Bounds on the magnetization of the extended Hubbard model on the cross-linked ladder at n = 1

Spin-½ electrons move on an infinite one-dimensional lattice with sites A and B in each cell. Each cell's bonds, with the far end's cell offset in brackets, are of three types:
  α (legs): A–A(1), B–B(1), with t = 1, V = 1.5
  β (rungs): A–B, with t = 1.5, V = 1.5
  γ (diagonals): A–B(1), B–A(1), with t = −0.3, V = 0.45
Each site has five bonds.

  H = Σ_bonds [−t T_ij + V q_i q_j] + Σ_sites (U/2) q_i²,

with T_ij = Σ_σ (c†_iσ c_jσ + h.c.) and q_i = n_i − 1. Here U = 6. There is n = 1 electron per site. Let m be twice the total Sᶻ per site, and e(m) the lowest energy per site at that m. How large can m be in a ground state, with and without a field term −b m?

Bounds are rounded outwards (lower ones down, upper ones up), the lines' intercepts down and trial values Φ up. Percentages come from the printed numbers, and the percentage of saturation is rounded up.

Lower bounds come from Anderson's argument. In a symmetry-averaged state equivalent terms have equal means, so one cell of H − μ Σ q_i − 2bSᶻ has the same mean as any cluster operator h with the same total coefficient for each type of term. That mean is at least the lowest level of h over all particle numbers. All sites are equivalent. The coefficients are optimized on the sites A0 B0 A1 B1, and then on A0 B0 A1 B1 A2 B2 A3 B3, there with T_ij and S_i·S_j allowed on further pairs (S_i the spin at i), in 12 s a point. Sites are named by position, so B1 is site B of cell 1. Upper bounds are from matrix-product states of bond dimension up to 56. The gap between the two is given relative to the energy 0.854 that the lowest trial state gains over uncorrelated sites, filled at random so as to minimize just the on-site terms. These have energy 0.

At m = 1/4, with sites numbered from 1 as listed, the coefficients on four sites, at μ = 0 and b = 0.587, round to
  h = −2(T_13 + T_24)/2 − 1.5(T_12 + T_34)/2 + 0.6(T_14 + T_23)/2 + 6(q_1² + q_2² + q_3² + q_4²)/4 + 3(q_1 q_3 + q_2 q_4)/2 + 1.5(q_1 q_2 + q_3 q_4)/2 + 0.9(q_1 q_4 + q_2 q_3)/2 − 2.348(Sᶻ_1 + Sᶻ_2 + Sᶻ_3 + Sᶻ_4)/4.
With 0, 1, 2, … electrons the lowest levels are about 11.40, 5.46, 1.01, −1.64, −2.820, −2.21, 0.14, 4.86, 11.40. The proved minimum gives e ≥ [−2.8201 + 0.587 × 0.5]/2 ≥ −1.264.

At m = 3/4, the coefficients on four sites, at μ = 0 and b = 2.233, round to
  h = −2(T_13 + T_24)/2 − 1.5(T_12 + T_34)/2 + 0.6(T_14 + T_23)/2 + 6(q_1² + q_2² + q_3² + q_4²)/4 + 3(q_1 q_3 + q_2 q_4)/2 + 1.5(q_1 q_2 + q_3 q_4)/2 + 0.9(q_1 q_4 + q_2 q_3)/2 − 8.932(Sᶻ_1 + Sᶻ_2 + Sᶻ_3 + Sᶻ_4)/4.
The levels are about 11.40, 4.63, −0.64, −3.90, −4.466, −3.30, −0.64, 4.03, 11.40. The proved minimum gives e ≥ [−4.4661 + 2.233 × 1.5]/2 ≥ −0.559.

The table's other lower bounds, including all those on 8 sites, come from separate certificates that are not shown. Unless stated otherwise, what follows uses the better lower bound in each row. Full polarization is m = 1. Each certificate holds at every m, as a line of slope b below e(m).
m | lower bound, 4 sites | lower bound, 8 sites | upper bound | gap | the better bound's line
0 | −1.410 | −0.895 | −0.854 | 4.8% | −0.895
1/4 | −1.264 | −0.848 | −0.807 | 4.8% | −0.921 + 0.29m
1/3 | −1.215 | −0.821 | −0.779 | 4.9% | −0.94 + 0.357m
1/2 | −1.117 | −0.744 | −0.683 | 7.1% | −1.252 + 1.016m
2/3 | −0.745 | −0.540 | −0.506 | 4.0% | −1.44 + 1.35m
3/4 | −0.559 | −0.424 | −0.391 | 3.9% | −1.687 + 1.684m
The fully polarized state is a single product state, with e(1) = 0 exactly.

Without a field, no line may lie above a trial energy at the ground state's m. Here the state with m = 0 reaches −0.854, so m ≤ (−0.854 + 0.921)/0.29 ≤ 0.24. That is 24% of saturation at most. By convexity and spin reversal e(0) is the minimum, so full polarization costs at least 0.000 + 0.854 = 0.854 and at most 0.000 + 0.895 = 0.895 per site. To beat the state with m = 3/4, saturation needs b ≥ (0.000 + 0.391)/0.25 ≥ 1.564.

In a field, m minimizes e − bm. A line a + sm and a trial value Φ of e − bm then require a + (s − b)m ≤ Φ.
  At b = 0.3 the state with m = 1/4 reaches −0.882, so m ≤ (−0.882 + 1.252)/(1.016 − 0.3) ≤ 0.52.
  At b = 0.7 the state with m = 1/2 reaches −1.033, so m ≥ (−1.033 + 0.921)/(0.29 − 0.7) ≥ 0.27 and m ≤ (−1.033 + 1.440)/(1.35 − 0.7) ≤ 0.63.
  At b = 1 the state with m = 1/2 reaches −1.183, so m ≥ (−1.183 + 0.940)/(0.357 − 1) ≥ 0.37 and m ≤ (−1.183 + 1.440)/(1.35 − 1) ≤ 0.74.
  At b = 1.3 the state with m = 2/3 reaches −1.372, so m ≥ (−1.372 + 0.940)/(0.357 − 1.3) ≥ 0.45 and m ≤ (−1.372 + 1.687)/(1.684 − 1.3) ≤ 0.83.

Convexity also brackets the field that holds a given m between chords:
  m = 1/4: b ≥ (−0.848 + 0.854)/0.25 ≥ 0.02 and b ≤ (−0.683 + 0.848)/0.25 ≤ 0.66
  m = 1/3: b ≥ (−0.821 + 0.854)/(1/3) ≥ 0.09 and b ≤ (−0.683 + 0.821)/(1/6) ≤ 0.83
  m = 1/2: b ≥ (−0.744 + 0.807)/0.25 ≥ 0.25 and b ≤ (−0.391 + 0.744)/0.25 ≤ 1.42
  m = 2/3: b ≥ (−0.540 + 0.683)/(1/6) ≥ 0.85 and b ≤ (0.000 + 0.540)/(1/3) ≤ 1.62
  m = 3/4: b ≥ (−0.424 + 0.683)/0.25 ≥ 1.03 and b ≤ (0.000 + 0.424)/0.25 ≤ 1.70